The critical coupling of a confined well in three dimensions

A particle in three dimensions is kept in r < 1, with ψ = 0 at r = 1. It has H = p² − λv, with ħ = 1 and v = r²(1 − r²). Enclose the coupling λ₁ above which it has a negative level.

Bounds are rounded outwards (lower ones down, upper ones up), and β is rounded up. Gaps and percentages come from the rounded numbers as printed.

The lowest state f is radial. Here ∇²f = f″ + 2f′/r, with weight r². The wall sets f(1) = 0. Let G invert f ↦ −∇²f; here Grⁿ = (1 − rⁿ⁺²)/((n + 2)(n + 3)). Then 1/λ₁ is the top eigenvalue of the positive Birman–Schwinger operator K = Gv. The trace of K is (Gv)(0) = 1/20 − 1/42 = 11/420, so λ₁ ≥ 420/11 > 38.1.

For f > 0 and g = Kf, −∇²g = vf, so Barta's inequality and the Rayleigh quotient of g give inf f/g ≤ λ₁ ≤ ∫vfg/∫vg². Integrals use ∫rⁿ = 1/(n + 3) with the weight.

With f = 1, vf = r² − r⁴ and g = (1/420)h, where h = 11 − 21r⁴ + 10r⁶.
  (1 − r)(1 + r)(11 + 11r² − 10r⁴)(f/g − 38) = 2 + 798r⁴ − 380r⁶ = r⁴(798 − 380r²) + 2 ≥ 0
  ∫vfh = 11/5 − 11/7 − 7/3 + 31/11 − 10/13 = 5168/15015
  ∫vh² = 121/5 − 121/7 − 154/3 + 62 + 17 − 287/5 + 520/17 − 100/19 = 84992/33915
So λ₁ ≥ 38 and λ₁ ≤ 420·(5168/15015)/(84992/33915) < 57.7.

By the trace, K's other eigenvalues are at most 11/420 − 189904/10954545 ≤ 0.0089 = β. This f has ∫vf² = 1/5 − 1/7 = 2/35, and Temple's inequality for K gives λ₁ ≥ (∫vfg − β∫vf²)/(∫vg² − β∫vfg) = (1292/1576575 − 0.0089·(2/35))/(5312/373912875 − 0.0089·(1292/1576575)) > 44.9.

So 44.9 ≤ λ₁ ≤ 57.7, a gap of 23% of λ₁ itself. Numerically (uncertified) λ₁ ≈ 56.06. On the same scale the lower bounds 38.1, 38.0 and 44.9 miss it by 32%, 32% and 20%, and the upper by 2.9%.